Raising a lower bound a few Pauli strings at a time: 8 electrons in 8 orbitals of the cation [CH+]=C=NO with its C2–N bond stretched to 1.75 Å

The cation C₂H₂NO⁺ (SMILES [CH+]=C=NO, with its heavy atoms numbered from the left), with its C2–N bond stretched from 1.27 to 1.75 Å. It lies in the xy plane. Bond lengths in Å: C1–C2, N–O 1.23. We keep 8 electrons in 8 localized RHF/6-31G* orbitals, and freeze the other 20. Filled in the mean field: 1 = πz(N–O), 2 = σ(C2–N), 3 = π(C1–C2), 4 = πz(C1–C2). Empty: 5 = σ*(C2–N), 6 = πz*(N–O), 7 = π*(C1–C2), 8 = πz*(C1–C2).

We keep only the states in which each of the orbital pairs (1, 6), (2, 5), (3, 7) and (4, 8) holds one up and one down electron. Each electron is then a qubit, which is 0 in the first orbital of its pair and 1 in the second. Qubits 1, 2, 3 and 4 are the pairs' up electrons, and 5, 6, 7 and 8 their down electrons. Leaving out states can only raise the energy, so a lower bound for these qubits is not one for the whole active space. In Pauli strings, with rounded coefficients in millihartree and without its constant or any very small terms, H is defined as the average of this sum and its image under the exchange of qubits 1 ↔ 5, 2 ↔ 6, 3 ↔ 7 and 4 ↔ 8:
153 X1 − 492 Z1 − 12 X2 − 632 Z2 + 37 X3 − 384 Z3 + 18 X4 − 396 Z4 − 56 X1X2 + 9 X1Z2 + 38 Z1X2 − 6 Z1Z2 − 17 X1X3 − 2 X1Z3 + 15 Z1X3 − 20 X1X4 − 4 X1Z4 + 3 Y1Y4 + 11 Z1X4 + 4 Z1Z4 + 138 X1X5 − 177 X1Z5 + 64 Z1Z5 − 77 X1X6 + 15 X1Z6 + 56 Z1X6 − 9 Z1Z6 − 17 X1X7 − 2 X1Z7 + 15 Z1X7 − 18 X1X8 + 6 X1Z8 + 17 Z1X8 − 5 Z1Z8 − 45 X2X3 + 2 X2Z3 + 12 Z2X3 − 39 X2X4 − 3 X2Z4 + 2 Y2Y4 + 12 Z2X4 + 179 X2X6 − 70 X2Z6 + 18 Z2Z6 − 75 X2X7 − 4 X2Z7 + 19 Z2X7 − 70 X2X8 − 7 X2Z8 + 17 Z2X8 + 2 Z2Z8 + 185 X3X4 − 37 X3Z4 − 4 Y3Y4 − 12 Z3X4 + 5 Z3Z4 + 140 X3X7 − 18 X3Z7 + 7 Z3Z7 + 216 X3X8 − 43 X3Z8 − 13 Z3X8 + 11 Z3Z8 + 131 X4X8 − 50 X4Z8 + 11 Z4Z8

E₀ is the lowest eigenvalue of this H. Its energy is linear in the moments, the expectation values of Pauli strings. As H is real, we can take the state to be real, so that strings with an odd number of Y's have moment zero. We also average the state over the exchange, so that a string and its image have the same moment. Minimizing ⟨H⟩ over all values of the moments that meet a chosen set of necessary conditions is a semidefinite program, and gives a lower bound (the moment or sum-of-squares hierarchy, or bootstrap).

The conditions that we impose are:
- Box bounds: every moment is within ±1.
- The square O†O has ⟨O†O⟩ ≥ 0 for every real combination O of the operators in a chosen basis, so that their moment matrix ⟨A†B⟩ is positive semidefinite. The basis can hold 1 and any string on one or two qubits, times i if it has an odd number of Y's. Products follow from X² = Y² = Z² = 1, XY = iZ, YZ = iX and ZX = iY. A moment enters the program when it first appears in H or in a condition, so a larger basis can bring new unknowns. So we test a candidate on the known part of its matrix, leaving out the operators whose products with it are new moments.

This H is small enough to diagonalize, so we do that first. To make a trial state, we take the main kets of the exact lowest state, and optimize and round their amplitudes. This trial state, which we don't normalize, gives an upper bound. Its kets give the qubits in order, with Z = 1 on 0 and Z = −1 on 1.
ψ = 100|00000000⟩ − 15|10001000⟩ − 14|00100010⟩ − 13|01000100⟩ − 13|00010001⟩ − 9|00010010⟩ − 9|00100001⟩ + 5|10000000⟩ − 5|00110000⟩ + 5|00001000⟩ − 5|00000011⟩ + 4|00110011⟩ + 3|01001000⟩ + 3|10000100⟩ + 3|00100100⟩ + 3|01000010⟩ + 2|01000000⟩ + 2|00010000⟩ + 2|00000100⟩ + 2|00010100⟩ + 2|11001100⟩ + 2|10101010⟩ + 2|01100110⟩ + 2|00000001⟩ + 2|01000001⟩ + 2|10011001⟩ + 2|01010101⟩ − |11001000⟩ + |10011010⟩ + |01010110⟩ + |10101001⟩ + |01100101⟩
Its energy is U ≈ −1918.994, and its correlation energy, counted from its first ket, is 117. By the gap we mean U minus the lower bound, and by a gain or loss a rise or fall of the lower bound. We also use E₀ to judge our progress and decide when to stop.

We start with these operators in the basis:
Basis: 1
The bound is then −4384.

At each step we look for single operators or small groups that would rule out the current minimizer, and shortlist them, mainly by cheap estimates that use ψ. We try each candidate by solving again, and keep the one that raises the bound most per operator. Those that we show or work through are picked afterwards: the winner, and a sample that favours large gains and violations. Choices are made before rounding, and ties or very near ties are broken arbitrarily. Gains, losses and computed bounds follow from the rounded gaps, so a very small gain or loss shows as zero. Moments, matrix entries, weights and other diagnostics are each rounded from unrounded values, so they can disagree in the last digits, or show as zero when small. Numbers are computed in floating point unless they are called proved. Proved bounds are rounded outwards, and the windows between them come from the printed numbers, as do percentages. By the minimizer we mean the optimal moments, taken near their analytic centre if they aren't unique.

The dual solution is a certificate: it writes ⟨H⟩ as the bound plus nonnegative terms, such as weighted squares. A term's slack is its value in ψ, so the slacks add up to the gap and show where the bound, or ψ, falls short. In a tight certificate, an operator's square can therefore have a large weight only if the operator nearly annihilates ψ. A certificate's split into squares isn't unique, so squares that we quote in different places can come from different splits.

Step 1. The gap is 2465. We try 12 candidates, and show 11.
(a) The minimizer has ⟨Z3Z4⟩ = −1 (0.90 in ψ), ⟨X4⟩ = −1 (0.03 in ψ; coefficient 18 in ⟨H⟩, counting every term with this moment), ⟨Z3X8⟩ = 1 (0.03 in ψ; coefficient −13 in ⟨H⟩), ⟨Z3⟩ = 1, ⟨Z4⟩ = 1 and ⟨X4Z8⟩ = 1. For O = Z8 + X4Z8 − Z7Z8 − 1,
⟨O†O⟩ = 4 + 2⟨X4⟩ − 2⟨Z3⟩ − 2⟨Z4⟩ − 2⟨Z3X8⟩ − 2⟨X4Z8⟩ + 2⟨Z3Z4⟩ = 4.00 (diagonal) − 12.00 (cross terms) = −8.00, against 1.9 in ψ.
Adding Z8, X4Z8 and Z7Z8 would constrain ⟨X4Z8⟩, ⟨Z3⟩, ⟨Z4⟩, ⟨X4⟩ and 2 more, whose box-bound terms have slack 48 + 23 + 22 + 19 + 22 = 134. They gain 46, though none of them helps alone.
(b) The minimizer has ⟨X1⟩ = −1 (0.08 in ψ; coefficient 153 in ⟨H⟩), ⟨X1Z5⟩ = 1 (0.10 in ψ; coefficient −177 in ⟨H⟩) and ⟨Z1⟩ = 1. For O = X1 − Z5 + 1,
⟨O†O⟩ = 3 − 2⟨X1Z5⟩ + 2⟨X1⟩ − 2⟨Z1⟩ = 3.00 − 2.00 − 2.00 − 2.00 = −3.00, against 1.0 in ψ.
Adding X1 and Z5 would constrain ⟨X1⟩, ⟨X1Z5⟩ and ⟨Z1⟩, whose box-bound terms have slack 165 + 158 + 24 = 347. They gain 297, though neither helps alone.
Gains from other candidates: X1, X2 and Z5 → 362; X1, X1X2 and X1Z5 → 362; X1 and X1Z5 → 297; Z1 and X5 → 297; Z1 and Z1X5 → 297; X2, X1X2 and X2Z5 → 362; Z4, X1Z4 and Z4Z7 → 34; Z8, X3Z8 and Z7Z8 → 84; X3X8 and X7X8 → 257.
We keep X1 and Z5. The new certificate has X1 in the square of Z5 − 0.31 X1 − 0.86, with weight 285, and its cross terms with X1 supply all of the coefficient 153 of ⟨X1⟩ in ⟨H⟩.

Step 2. The gap is 2168. We try 30 candidates, and show 10.
Terms with most slack, taking at most one from each block: 216(1 + ⟨X3X8⟩) has 184; 185(1 + ⟨X3X4⟩) has 176; 179(1 + ⟨X2X6⟩) has 134.
(a) The minimizer has ⟨Z1Z5⟩ = −1 (0.99 in ψ) and ⟨Z1⟩ = 0.95. For O = Z5 − Z1Z5 − 1,
⟨O†O⟩ = 3 − 4⟨Z1⟩ + 2⟨Z1Z5⟩ = 3.00 − 3.80 − 2.00 = −2.80, against 1.2 in ψ.
Adding Z1Z5 would constrain ⟨Z1Z5⟩, whose box-bound term has slack 127. It gains 129.
(b) The minimizer has ⟨Z1X6⟩ = −1 (0.03 in ψ; coefficient 56 in ⟨H⟩) and ⟨X2⟩ = 1 (0.04 in ψ; coefficient −12 in ⟨H⟩). For O = X2 + Z5 − 1,
⟨O†O⟩ = 3 + 2⟨Z1X6⟩ − 2⟨X2⟩ − 2⟨Z1⟩ = 3.00 − 2.00 − 2.00 − 1.90 = −2.90, against 1.1 in ψ.
Adding X2 would constrain ⟨Z1X6⟩, ⟨X1X2⟩ and ⟨X2⟩, whose box-bound terms have slack 58 + 57 + 12 = 127. It gains 65.
Gains from other candidates: Z1 → 113; Z1, X5 and X6 → 312; X2 and X6 → 210; X3 → 19; X6 → 58; X8 → 17; iX1Y5 → 122; X2X5 → 48.
We keep Z1Z5.

In tables, O combines the new operators, and perhaps some already in the basis, so that its square has a negative average at the minimizer.

Step 3. The gap is 2039. We try 29 candidates, and show 10.
The off-diagonal moments that lower the minimizer's energy most, relative to ψ, are ⟨X3X8⟩ = −1 (−0.15 in ψ; coefficient 216 in ⟨H⟩), ⟨X3X4⟩ = −1 (−0.05 in ψ; coefficient 185 in ⟨H⟩), ⟨X2X6⟩ = −1 (−0.25 in ψ; coefficient 179 in ⟨H⟩) and ⟨X3X7⟩ = −1 (−0.25 in ψ; coefficient 140 in ⟨H⟩).
The minimizer has ⟨Z1Z4⟩ = −1 (0.90 in ψ), ⟨Z1⟩ = 0.92 and ⟨Z4⟩ = 1. For O = Z5 + Z8 − 1,
⟨O†O⟩ = 3 + 2⟨Z1Z4⟩ − 2⟨Z1⟩ − 2⟨Z4⟩ = 3.00 − 2.00 − 1.84 − 2.00 = −2.84, against 1.0 in ψ.
Adding Z8 would bring in the new moment ⟨Z1Z4Z5⟩, and constrain ⟨Z4⟩, ⟨Z1Z4⟩ and ⟨X1Z8⟩, whose box-bound terms have slack 22 + 8 + 6 = 36. It gains 12. The new minimizer satisfies this square mainly by moving ⟨Z1Z4⟩ from −1 to 0.90.
Other candidates:
add | O | ⟨O†O⟩ | in ψ | gain
X2, X6 | X2 + Z5 + X6 − 1 | −7.8 | 1.6 | 206
X6 | Z5 + X6 − 1 | −2.8 | 1.1 | 49
X1X5 | X1X5 − 0.9 Z5 + 1.4 | −1.3 | 0.58 | 97
iX1Y5 | Z5 + 0.7 iX1Y5 − 0.7 | −0.71 | 0.25 | 118
Z1Z8 | Z1Z5 + Z1Z8 − 1 | −2.8 | 1.0 | 6
iX2Y5 | Z5 − 0.7 iX2Y5 − 0.7 | −0.71 | 0.57 | 62
X3X7, X4X7 | X3X7 + X4X7 + 1 | −3.0 | 2.1 | 256
Z5X6 | Z5 − Z5X6 − 1 | −2.8 | 1.1 | 24
Z5Z8 | Z5 − Z5Z8 − 1 | −2.8 | 1.0 | 8
We keep X3X7 and X4X7. The new certificate has X3X7 in the square of X4X7 + 0.65 X3X7 + 0.76, with weight 143, and its cross terms with X3X7 supply all of the coefficient 140 of ⟨X3X7⟩ in ⟨H⟩.

Step 4. The gap is 1783. We try 29 candidates, and show 10.
(a) The minimizer has ⟨X2X3⟩ = 1 (−0.02 in ψ; coefficient −45 in ⟨H⟩), ⟨X2X8⟩ = 1 (0.04 in ψ; coefficient −70 in ⟨H⟩) and ⟨X3X8⟩ = −0.76 (−0.15 in ψ; coefficient 216 in ⟨H⟩). For O = X6X7 − 0.9 X4X7 − 0.9,
⟨O†O⟩ = 2.62 − 1.8⟨X2X8⟩ − 1.8⟨X2X3⟩ + 1.62⟨X3X8⟩ = 2.62 − 1.80 − 1.80 − 1.23 = −2.21, against 2.3 in ψ.
Adding X6X7 would bring in the new moments ⟨X1X6X7⟩, ⟨Z1X2X3⟩ and ⟨Z1X2X3Z5⟩, and constrain ⟨X2X7⟩, ⟨X2X8⟩ and ⟨X2X3⟩, whose box-bound terms have slack 71 + 68 + 46 = 185. It gains 151.
(b) The minimizer has ⟨X3⟩ = −1 (0.00 in ψ; coefficient 37 in ⟨H⟩), ⟨X4⟩ = −1 (0.03 in ψ; coefficient 18 in ⟨H⟩), ⟨X3X4⟩ = −0.65 and ⟨X3X7⟩ = 0.01. For O = X7 + 0.9 X4X7 + 0.7 X3X7 + 0.7,
⟨O†O⟩ = 2.79 + 1.8⟨X4⟩ + 2.8⟨X3⟩ + 1.26⟨X3X4⟩ + 1.26⟨X3X8⟩ + 0.98⟨X3X7⟩ = 2.79 − 1.80 − 2.80 − 0.82 − 0.96 + 0.01 = −3.58, against 2.3 in ψ.
Adding X7 would bring in the new moment ⟨Z1X3Z5⟩, and constrain ⟨X3⟩, ⟨X4⟩, ⟨X1X7⟩ and ⟨Z1X3⟩, whose box-bound terms have slack 37 + 19 + 17 + 15 = 88. It gains 57.
Gains from other candidates: X6 → 50; X1X5 → 97; Y1Y5 → 67; iX2Y5 → 63; X3X4 → 24; iY4X7 → 143; X4Z8 → 50; Z5X7 → 44.
We keep X6X7. The new certificate has X6X7 in the square of X3X7 + 0.93 X4X7 − 0.64 X6X7 + 0.6, with weight 59, and its cross terms with X6X7 supply all of the coefficient −70 of ⟨X2X8⟩ in ⟨H⟩.

Step 5. The gap is 1632. We try 29 candidates, and show 13.
(a) The minimizer has ⟨X1X5⟩ = −1 (−0.28 in ψ; coefficient 138 in ⟨H⟩) and ⟨Z1⟩ = 0.92. For O = Z5 + 0.7 iX1Y5 − 0.7,
⟨O†O⟩ = 1.98 + 1.4⟨X1X5⟩ − 1.4⟨Z1⟩ = 1.98 − 1.40 − 1.29 = −0.71, against 0.25 in ψ.
Adding iX1Y5 would constrain ⟨X1X5⟩, whose box-bound term has slack 99. It gains 119.
(b) The minimizer has ⟨X3X8⟩ = −0.89 (−0.15 in ψ; coefficient 216 in ⟨H⟩) and ⟨Z4⟩ = 1. For O = X4X7 + 0.7 iY4X7 + 0.7,
⟨O†O⟩ = 1.98 − 1.4⟨Z4⟩ + 1.4⟨X3X8⟩ = 1.98 − 1.40 − 1.25 = −0.67, against 0.45 in ψ.
Adding iY4X7 would constrain ⟨Z4⟩, whose box-bound term has slack 22. It gains 141.
Gains from other candidates: X2, X5 and X6 → 266; X7 → 73; X1Z5 → 32; Y1Y5 → 67; X1X7 → 47; X3Z4 → 54; Z4Z5 → 29; X4X8 → 43; Z5X7 → 45; Z5Z8 → 8; X7X8 → 131.
We keep iY4X7. To see why iY4X7 and X4X7 go together, note that iY4X7|00000000⟩ = −X4X7|00000000⟩. So this ket of ψ is annihilated by iY4X7 + X4X7. Its square averages to 0.11 in ψ, against 1.0 for iY4X7 alone. The new certificate has iY4X7 in the square of X4X7 + 0.97 iY4X7 + 0.45 X3X7 + 0.53 + …, with weight 204.

Step 6. The gap is 1491. We try 29 candidates, and show 8.
Terms with most slack: 179(1 + ⟨X2X6⟩) has 134; 131(1 + ⟨X4X8⟩) has 100.
(a) The minimizer has ⟨X3⟩ = −1 (0.00 in ψ; coefficient 37 in ⟨H⟩), ⟨X3Z8⟩ = 1 (0.00 in ψ; coefficient −43 in ⟨H⟩), ⟨X4⟩ = −1 (0.03 in ψ; coefficient 18 in ⟨H⟩), ⟨Z4⟩ = 0.97 and ⟨X3X8⟩ = −0.25. For O = X4X7 + 0.9 X4 + 0.8 iY4 + 0.5 X7,
⟨O†O⟩ = 2.7 + 1.8⟨X3⟩ − 1.6⟨X3Z8⟩ + ⟨X4⟩ − 1.44⟨Z4⟩ + 0.9⟨X3X8⟩ = 2.70 − 1.80 − 1.60 − 1.00 − 1.40 − 0.23 = −3.33, against 1.2 in ψ.
Adding X4, iY4 and X7 would bring in 4 new moments, and constrain ⟨X3Z8⟩, ⟨X3⟩, ⟨X1X4⟩, ⟨X4⟩ and 4 more, whose box-bound terms have slack 43 + 37 + 20 + 19 + 61 = 180. They gain 166, and separately they gain 99, 75 and 84.
(b) The minimizer has ⟨X2X4⟩ = 1 (−0.01 in ψ; coefficient −39 in ⟨H⟩), ⟨X2X3⟩ = −1 (−0.02 in ψ; coefficient −45 in ⟨H⟩) and ⟨X3X4⟩ = 0.25. For O = X6X7 − 0.8 X7X8 + 0.8,
⟨O†O⟩ = 2.28 − 1.6⟨X2X4⟩ + 1.6⟨X2X3⟩ − 1.28⟨X3X4⟩ = 2.28 − 1.60 − 1.60 − 0.32 = −1.24, against 2.3 in ψ.
Adding X7X8 would bring in the new moments ⟨X1X7X8⟩, ⟨Z1X3X4⟩ and ⟨Z1X3X4Z5⟩, and constrain ⟨X4X8⟩ and ⟨X2X4⟩, whose box-bound terms have slack 100 + 40 = 140. It gains 147.
Gains from other candidates: X2 → 53; X3 → 48; X4 → 99; X7 → 84; X3Z8 → 57; Z5X7 → 68.
We keep X7X8.

Step 7. The gap is 1344. We try 29 candidates, and show 7.
(a) The minimizer has ⟨X1X5⟩ = −1 (−0.28 in ψ; coefficient 138 in ⟨H⟩) and ⟨Z1⟩ = 0.92. For O = Z5 + 0.7 iX1Y5 − 0.7,
⟨O†O⟩ = 1.98 + 1.4⟨X1X5⟩ − 1.4⟨Z1⟩ = 1.98 − 1.40 − 1.29 = −0.71, against 0.25 in ψ.
Adding iX1Y5 would bring in the new moment ⟨Y1X3X5Y8⟩, and constrain ⟨X1X5⟩, whose box-bound term has slack 99. It gains 119.
(b) The minimizer has ⟨Z3Z7⟩ = −1 (0.96 in ψ), ⟨X4⟩ = −1 (0.03 in ψ; coefficient 18 in ⟨H⟩), ⟨Z3X4⟩ = 1 (0.03 in ψ; coefficient −12 in ⟨H⟩), ⟨Z3⟩ = 1 and ⟨Z3X8⟩ = 1. For O = X7 + iY7 − Z3X7 + X4X7,
⟨O†O⟩ = 4 − 4⟨Z3⟩ + 2⟨X4⟩ + 2⟨Z3Z7⟩ − 2⟨Z3X8⟩ − 2⟨Z3X4⟩ = 4.00 − 4.00 − 2.00 − 2.00 − 2.00 − 2.00 = −8.00, against 2.1 in ψ.
Adding X7, iY7 and Z3X7 would bring in 4 new moments, and constrain ⟨X3⟩, ⟨Z3⟩, ⟨X4⟩, ⟨X3Z7⟩ and 8 more, whose box-bound terms have slack 37 + 23 + 19 + 18 + 87 = 184. They gain 158, and separately they gain 85, 37 and 35.
Gains from other candidates: iY1 and Z1X5 → 99; X7 → 85; Z4X7 → 99; Z5X7 → 80; X7Z8 → 112.
We keep iX1Y5. The new certificate has iX1Y5 in the square of Z5 − 0.37 X1 + 0.29 iX1Y5 − 0.86 + …, with weight 242, and its cross terms with iX1Y5 supply all of the coefficient 138 of ⟨X1X5⟩ in ⟨H⟩.

Step 8. The gap is 1225. We try 29 candidates, and show 10.
(a) The minimizer has ⟨X3Z4⟩ = 1 (0.00 in ψ; coefficient −37 in ⟨H⟩), ⟨X3Z8⟩ = 1 (0.00 in ψ; coefficient −43 in ⟨H⟩) and ⟨X3X7⟩ = −1 (−0.25 in ψ; coefficient 140 in ⟨H⟩). For O = X3X7 − X7Z8 + 1,
⟨O†O⟩ = 3 − 2⟨X3Z8⟩ + 2⟨X3X7⟩ − 2⟨X3Z4⟩ = 3.00 − 2.00 − 2.00 − 2.00 = −3.00, against 2.5 in ψ.
Adding X7Z8 would bring in the new moments ⟨X1X7Z8⟩, ⟨Z1X3Z4⟩ and ⟨Z1X3Z4Z5⟩, and constrain ⟨X4Z8⟩, ⟨X3Z8⟩, ⟨X3Z4⟩ and ⟨X2Z4⟩, whose box-bound terms have slack 48 + 43 + 37 + 3 = 131. It gains 111.
(b) The minimizer has ⟨X1X7⟩ = 1 (0.00 in ψ; coefficient −17 in ⟨H⟩) and ⟨X1X3⟩ = 1 (0.00 in ψ; coefficient −17 in ⟨H⟩). For O = X3X7 − X5X7 + 1,
⟨O†O⟩ = 3 − 2⟨X1X7⟩ + 2⟨X3X7⟩ − 2⟨X1X3⟩ = 3.00 − 2.00 − 2.00 − 2.00 = −3.00, against 2.5 in ψ.
Adding X5X7 would bring in the new moments ⟨X1X3X5⟩ and ⟨Z1X3X5⟩, and constrain ⟨X1X2⟩, ⟨X1X4⟩, ⟨X1X8⟩, ⟨X1X7⟩ and ⟨X1X3⟩, whose box-bound terms have slack 57 + 20 + 18 + 17 + 17 = 129. It gains 61.
Gains from other candidates: X2 and X6 → 219; X3, X3Z4 and X3X8 → 187; X4 → 95; X7 → 85; X1X5 → 2; X3Z8 → 67; iY5X6 → 68; Z5X7 → 79.
We keep X7Z8.

Step 9. The gap is 1114. We try 31 candidates, and show 7.
Terms with most slack: 179(1 + ⟨X2X6⟩) has 134; the square of X3X7 + 0.4 X4X7 + 0.36 iY4X7 + 0.69 + … with weight 108 has 109.
Off the diagonal, the energy is lowered most by ⟨X2X6⟩ = −1 (−0.25 in ψ; coefficient 179 in ⟨H⟩), ⟨X3X7⟩ = −0.98 (−0.25 in ψ; coefficient 140 in ⟨H⟩) and ⟨X1X6⟩ = 1 (0.06 in ψ; coefficient −77 in ⟨H⟩).
add | O | ⟨O†O⟩ | in ψ | gain
X2, Z2, X6 | X1 − X6 − 0.8 X2 + 0.8 Z2 | −5.1 | 2.8 | 302
X2, X5, X6 | X2 + X6 − 0.8 X5 − 0.8 | −5.5 | 2.7 | 228
X2, X6 | X2 + Z5 + X6 − 1 | −7.7 | 1.6 | 220
X7 | X7 + X3X7 + 1 | −3.0 | 2.5 | 93
iY7 | iY7 + X3X7 − X7Z8 | −2.8 | 4.8 | 43
X1X3 | X1X3 − X3X7 − 1 | −3.0 | 2.5 | 27
Z1X7 | Z1X7 + X3X7 + 1 | −3.0 | 2.5 | 58
We keep X2 and X6.

Step 10. The gap is 894. We try 29 candidates, and show 9.
add | O | ⟨O†O⟩ | in ψ | gain
Z2 | X1 + Z2 − X6 | −2.8 | 3.0 | 82
Z2, Z6, Z2Z6 | Z2 + Z6 − Z2Z6 − 1 | −8.0 | 0.26 | 139
X1Z5 | X1 − Z5 − X1Z5 + 1 | −1.2 | 0.09 | 32
iX2Y6 | X6 + 0.7 iX2Y6 + 0.7 X7X8 | −0.77 | 1.9 | 60
X2Z6 | X2Z6 − 0.7 X2 − 0.7 | −0.94 | 0.60 | 180
Z2X6 | Z2X6 − 0.7 X6 − 0.7 | −0.94 | 0.60 | 179
Z2X7 | Z2X7 + X3X7 + 1 | −3.0 | 2.5 | 75
Y4Y7 | X4X7 + iY4X7 − Y4Y7 | −2.8 | 1.1 | 22
Z5X7 | X3X7 + Z5X7 + 1 | −3.0 | 2.5 | 69
We keep X2Z6. Note that X2Z6|00000000⟩ = X2|00000000⟩. So this ket of ψ is annihilated by X2Z6 − X2. Its square averages to 0.075 in ψ, against 1.0 for X2Z6 alone. The new certificate has X2Z6 in the square of X2 − X2Z6 + 0.23 X6 + 0.11 + …, with weight 317, and its cross terms with X2Z6 supply all of the coefficient −70 of ⟨X2Z6⟩ in ⟨H⟩.

Step 11. The gap is 714. We try 29 candidates, and show 7.
Terms with most slack: the square of X3X7 − 0.51 X6X7 + 0.5 X4X7 + 0.96 + … with weight 78 has 109; 18(1 + ⟨Z2Z6⟩) has 36; 384(1 − ⟨Z3⟩) has 23.
Off the diagonal, the energy is lowered most by ⟨X3X7⟩ = −0.96 (−0.25 in ψ; coefficient 140 in ⟨H⟩), ⟨X1X6⟩ = 0.83 (0.06 in ψ; coefficient −77 in ⟨H⟩), ⟨X3X8⟩ = −0.34 (−0.15 in ψ; coefficient 216 in ⟨H⟩) and ⟨X2X7⟩ = 0.58 (0.05 in ψ; coefficient −75 in ⟨H⟩).
add | O | ⟨O†O⟩ | in ψ | gain
Z2 | Z2 + 0.8 X1 − 0.8 Z5 | −1.2 | 0.80 | 13
X3, iY3, iY3Z7 | X3 + iY3 + 0.8 X3X7 − 0.8 iY3Z7 | −5.0 | 1.4 | 113
X7 | Z5 + X7 + X3X7 | −2.8 | 2.5 | 94
X1X3 | X1X3 − X3X7 − 1 | −2.9 | 2.5 | 27
X1X4 | X1X4 − 0.8 X4X7 − 0.8 | −1.4 | 2.1 | 29
Z5X7 | X3X7 + Z5X7 + 1 | −2.9 | 2.5 | 77
Z6X7 | X3X7 + Z6X7 + 1 | −2.9 | 2.5 | 57
We keep X7. Note that X7|00000000⟩ = X7Z8|00000000⟩. So this ket of ψ is annihilated by X7 − X7Z8. Its square averages to 0.11 in ψ, against 1.0 for X7 alone. The new certificate has X7 in the square of X7Z8 − 0.95 X7 − 0.68 X3X7 + 0.38 X1 + …, with weight 24.

Step 12. The gap is 620. We try 29 candidates, and show 7.
add | O | ⟨O†O⟩ | in ψ | gain
iY2 | X2 + iY2 − X2Z6 | −2.9 | 1.1 | 62
iY7 | X7 + iY7 − X7Z8 | −2.8 | 1.0 | 71
Z8 | Z5 + Z8 − 1 | −2.7 | 1.0 | 24
iY2Z6 | X2 − X2Z6 − iY2Z6 | −2.9 | 1.1 | 54
Z2X7 | Z2X7 + X3X7 + 1 | −3.0 | 2.5 | 76
Z3X7 | X7 − Z3X7 − X7Z8 | −2.8 | 1.1 | 64
Z5X7 | Z1Z5 + X3X7 + Z5X7 | −3.0 | 2.5 | 54
We keep Z2X7. Note that Z2X7|00000000⟩ = X7|00000000⟩. So this ket of ψ is annihilated by Z2X7 − X7. Its square averages to 0.075 in ψ, against 1.0 for Z2X7 alone. The new certificate has Z2X7 in the square of X7 − 0.98 Z2X7 − 0.25 X2 − 0.13 + …, with weight 72, and its cross terms with Z2X7 supply all of the coefficient 19 of ⟨Z2X7⟩ in ⟨H⟩.

Step 13. The gap is 544. We try 29 candidates, and show 8.
add | O | ⟨O†O⟩ | in ψ | gain
iY2, X1X2 | iY2 − X1X2 − X2Z6 | −3.0 | 5.3 | 69
Z3 | Z3 − 0.7 X1 + 0.7 X2 − 0.6 | −2.0 | 1.2 | 84
iY7 | X7 + iY7 − X7Z8 | −2.9 | 1.0 | 62
X1X7 | X1X7 − 0.7 X3X7 − 0.6 X7X8 + 0.6 X7Z8 | −2.1 | 2.2 | 55
iY2Z6 | X2 − X2Z6 − iY2Z6 | −2.8 | 1.1 | 44
Z3X7 | X7 − Z3X7 − X7Z8 | −2.9 | 1.1 | 67
Z4Z5 | Z1Z5 + Z4Z5 − 1 | −3.0 | 1.0 | 8
Z5X7 | Z2X7 − Z5X7 − X7Z8 | −2.9 | 1.1 | 52
We keep Z3. Note that Z3|00000000⟩ = |00000000⟩. So this ket of ψ is annihilated by Z3 − 1. Its square averages to 0.12 in ψ, against 1.0 for Z3 alone. The new certificate has Z3 in the square of Z3 − 0.19 X3X7 − 0.05 X7 − 1.02 + …, with weight 189, and its cross terms with Z3 supply all of the coefficient −18 of ⟨X3Z7⟩ in ⟨H⟩.

Step 14. The gap is 460. We try 29 candidates, and show 9.
Terms with most slack: the square of Z5 − 0.96 X1 + 0.64 X6 − 0.96 + … with weight 68 has 88; 18(1 + ⟨Z2Z6⟩) has 36.
Off the diagonal, the energy is lowered most by ⟨X1X6⟩ = 0.81 (0.06 in ψ; coefficient −77 in ⟨H⟩), ⟨X3X8⟩ = −0.32 (−0.15 in ψ; coefficient 216 in ⟨H⟩) and ⟨X2X4⟩ = 0.66 (−0.01 in ψ; coefficient −39 in ⟨H⟩).
add | O | ⟨O†O⟩ | in ψ | gain
Z7 | Z3 + Z7 − Z1Z5 | −2.9 | 1.2 | 41
Z8 | Z3 + Z8 − 1 | −2.8 | 1.1 | 42
X1X7 | X1X7 − 0.7 X3X7 − 0.6 X7X8 + 0.6 X7Z8 | −2.1 | 2.2 | 61
Z1X7, X5X7, Z6X7 | Z2X7 + Z6X7 − 0.8 Z1X7 + 0.8 X5X7 | −5.4 | 2.4 | 155
iX4Y5 | iX4Y5 − 0.8 Z5 − 0.8 iX1Y5 | −1.3 | 1.9 | 23
X5X7 | Z2X7 + X5X7 − X7Z8 | −2.7 | 1.2 | 64
Z5X7 | Z2X7 − Z5X7 − X7Z8 | −2.7 | 1.1 | 52
iY5X8 | iY5X8 − 0.8 Z5 − 0.8 iX1Y5 | −1.3 | 1.9 | 25
Z6X7 | X7 − Z2X7 − Z6X7 | −2.8 | 1.1 | 36
We keep X5X7.

Steps 15 to 26, showing only what we keep:
step | gap | add | O | ⟨O†O⟩ | in ψ | gain
15 | 396 | iY2 | X2 + iY2 − X2Z6 | −2.8 | 1.1 | 62
16 | 334 | Z5X7 | Z5X7 − 0.9 Z2X7 + 0.9 X7Z8 | −2.4 | 1.1 | 53
17 | 280.9 | iY1 | X1 + 0.7 iY1 − 0.7 X6 | −0.66 | 0.57 | 48.7
18 | 232.2 | Z3X7 | X7 − Z3X7 − X7Z8 | −2.8 | 1.1 | 47.0
19 | 185.2 | Z4X7 | X7 − Z3X7 − Z4X7 | −2.7 | 1.0 | 46.5
20 | 138.7 | Z7 | Z3 + Z7 − 1 | −2.9 | 1.2 | 43.2
21 | 95.5 | X5, Z6 | Z6 + 0.7 X5 − 0.7 Z5 | −0.82 | 0.81 | 43.4
22 | 52.1 | iX7Y8 | Z7 + iX7Y8 + 0.6 X7X8 − 0.6 | −1.5 | 0.21 | 17.4
23 | 34.7 | X2X7 | X7 − 0.6 Z4X7 − 0.6 X7Z8 + 0.3 X2X7 + 0.3 X6X7 | −0.10 | 0.27 | 6.5
24 | 28.17 | iY2X7 | iY2X7 + 0.7 X2X7 + 0.7 iY4X7 | −0.76 | 0.61 | 6.27
25 | 21.90 | iY1X7 | iY4X7 + 0.7 iY1X7 + 0.7 X4X7 | −0.70 | 0.66 | 5.78
26 | 16.12 | X1X7 | X1X7 + 0.8 iY1X7 − 0.7 Z4X7 + 0.6 X7Z8 | −0.46 | 0.15 | 2.76

With 30 operators added, the bound is −1932.35 and the gap is 13.36. We stop here to keep the program small.

A cheaper search takes the candidate with the highest score per operator at each step, without trying the others. Let −v be the lowest eigenvalue that the candidate's block would have at the minimizer, and s the average in ψ of that eigenvector's square. From the same start, each score picks up to 13 operators, and stops sooner if it finds no candidate that fits. These are its picks, and the gap after each:
By the violation v: X1, X2 and Z3 → 2437; X5 → 2226; X4 → 2183; X7 → 2002; Z8 → 1883; X6 → 1751; Z2 → 1638; Z5 → 1314; X8 → 986; Z4 → 913; Z6 → 864.
By the relative violation v/(v + s): Z1 and iY1X5 → 2346; Z4 → 2338; Z6 → 2334; Z5 → 2221; iX1Y5 → 2205; Z2 → 2169; Z8 → 2147; iX2Y6 → 1996; iY2X6 → 1993; X2 → 1819; Z5Z6 → 1818; X2Z7 → 1813.
By their product v²/(v + s): Z4, X1Z4 and Z4Z7 → 2431; Z4X5 → 2297; Z4X6 → 2181; Z4X8 → 2071; X3Z4 → 1883; X2Z4 → 1751; Z1Z4 → 1443; Z4Z6 → 1314; Z4X7 → 947; iY4 → 827; Z4Z8 → 795.
The search above left 714 after 13 operators.

The sum-of-squares certificate for the conditions that we chose, rounded to rational numbers and verified in exact arithmetic, proves E₀ ≥ −1932.36. These are some of its main squares:
weight | operator | slack
263 | X2X7 + 0.95 iY2X7 + 0.28 X6X7 − 0.18 Z2X7 + … | 2.2
186 | Z5 − 0.66 X1 − 0.56 iY1 − 0.57 + … | 1.3
162 | Z7 − 0.35 X3X7 − 0.25 X4X7 − 1.09 + … | 2.5
100 | X7X8 + 0.84 iX7Y8 + 0.57 X4X7 + 0.27 X3X7 + … | 2.3
65 | iY4X7 + 0.96 X4X7 − 0.33 iX7Y8 + 0.19 + … | 0.9
60 | X2 + 0.63 iY2 − 0.33 X2Z6 − 0.27 Z6 + … | 0.5

With the trial state, we have proved −1932.36 ≤ E₀ ≤ −1918.99, a window of 13.37, or 11% of ψ's correlation energy. Our earlier diagonalization gave E₀ ≈ −1922.80, so the lower bound is off by 9.56 and the upper by 3.81.